Zero-point isotope shift between ²⁰²Hg²H⁺ and ²⁰²Hg³H⁺

The ¹Σ⁺ state of ²⁰²Hg²H⁺, not rotating, is modelled in cm⁻¹ on the whole line by

H = −21.641 d²/dx² + V, V = 23100y² + 100y³ + 900y⁴ − 500y⁵, y = 1 − e⁻ˣ < 1.

Here x = 1.6(r − 1.601) for a bond length r in Å, and the reduced mass 1.9942 u gives the kinetic coefficient K = 21.641. V was fitted to CCSD(T)/def2-TZVPP energies from 1.30 to 2.24 Å (rms error 5 cm⁻¹ about its unrounded minimum) and made to keep a single well outside that range; the rounded numbers define H.

For ²⁰²Hg³H⁺ (reduced mass 2.9717 u) V is the same and K = 14.522. With E(K) the lowest eigenvalue, bound Δ = E(21.641) − E(14.522), and the rms spread of r in ²⁰²Hg²H⁺. All claims are about this model, not about experiment.

Bounds, including derived ones and any figure marked "at least", are rounded outwards (lower ones down, upper ones up). Percentages of Δ come from the printed bounds, and ⟨V⟩ is the printed upper bound less the kinetic energy.

Sturm's theorem gives V ≥ 23130(y + 4×10⁻⁵)² − 0.32, a Morse curve, so at each K used below

E(K) ≥ 1.00004√(23130K) − K/4 − 0.32.

This is 701.798 for ²⁰²Hg²H⁺ and 575.636 for ²⁰²Hg³H⁺. The state exp(−px − be⁻ˣ) has kinetic energy Kp/2. For ²⁰²Hg²H⁺, p = 32.2 and b = 32.7 give 348.42010 and ⟨V⟩ ≈ 353.86799, so E ≤ 702.28809, with energy variance 2.597. For ²⁰²Hg³H⁺, p = 39.5 and b = 40 give 286.80950 and ⟨V⟩ ≈ 289.18880, so E ≤ 575.99830, with energy variance 2.002. From V ≥ 23000y², the next levels are at least 2067 and 1701. Temple's inequality subtracts 2.597/1364.7 and 2.002/1125.0, leaving the lower bounds 702.28618 and 575.99651.

Subtracting gives 125.79 ≤ Δ ≤ 126.66 with the Morse bound. But H is linear in K, so E(K) is concave, and the slope Δ/7.119 lies between those of chords reaching a distance h further out on either side, to fictitious masses. Errors in E are then multiplied by 7.119/h, while curvature costs more as h grows. With h = 2, the Morse formula gives E(23.641) ≥ 733.269 and E(12.522) ≥ 534.747, so

(733.269 − 702.28809)/2 ≤ Δ/7.119 ≤ (575.9983 − 534.747)/2, or 110 ≤ Δ ≤ 147.

The table repeats this with three grades of bound on E, each also calculated at the fictitious masses. The last multiplies the trial state by a sextic in y (5 ms per mass), which gives [702.287495, 702.287496] and [575.997584, 575.997585] for the two real ones.

Δ from | Morse | Temple | Temple, 7 functions
subtraction | [125.79, 126.66] | [126.2878, 126.2916] | [126.289910, 126.289912]
h = 7 | [105, 164] | [106, 164] | [106, 164]
h = 2 | [110, 147] | [112, 146] | [112, 146]
h = 0.6 | [107, 147] | [113, 142] | [113, 142]
h = 0.1 | [79, 167] | [114, 141] | [114, 141]
h = 0.03 | [−2, 227] | [114, 141] | [114, 141]

With the Morse bound, subtraction (0.69% of Δ) beats the best chords (29%, at h = 2). With Temple's, subtraction (0.0030% of Δ) beats the best chords (21%, at h = 0.1). With 7 functions, subtraction (1.6×10⁻⁶% of Δ) beats the best chords (21%, at h = 0.1). The table's best ends give 126.289910 ≤ Δ ≤ 126.289912 cm⁻¹. The harmonic rule √23100·(√21.641 − √14.522) = 127.854 is too high by at least 1.5; less the Morse term 7.119/4 it is 126.074, too low by at least 0.21.

The slope dE/dK is ⟨−d²/dx²⟩. Chords to K = 21.641 ± 0.02, with 11 functions, put it between 16.1122 and 16.1199, so Heisenberg's inequality gives Var x ≥ 1/(4·16.1199). In the other direction, the sum rule Σₙ(Eₙ − E₀)|x₀ₙ|² = 21.641 gives Var x ≤ 21.641/(E₁ − E₀). From V ≥ 23200y² − 4, E₂ ≥ 3403, and Lehmann's method with 10 functions proves E₁ − E₀ ≥ 1373.45. Dividing by the scale 1.6 Å⁻¹, the rms spread of r in ²⁰²Hg²H⁺ lies in [7.783, 7.846] pm. A grid solution has 7.815 pm, with 1.6% of the sum rule beyond n = 1 (both uncertified). The harmonic value 7.7318 pm is too low by at least 0.051 pm.

Gaps and ratios use the printed bounds unless stated. Intermediate decimals and uncertified values are each rounded from full precision.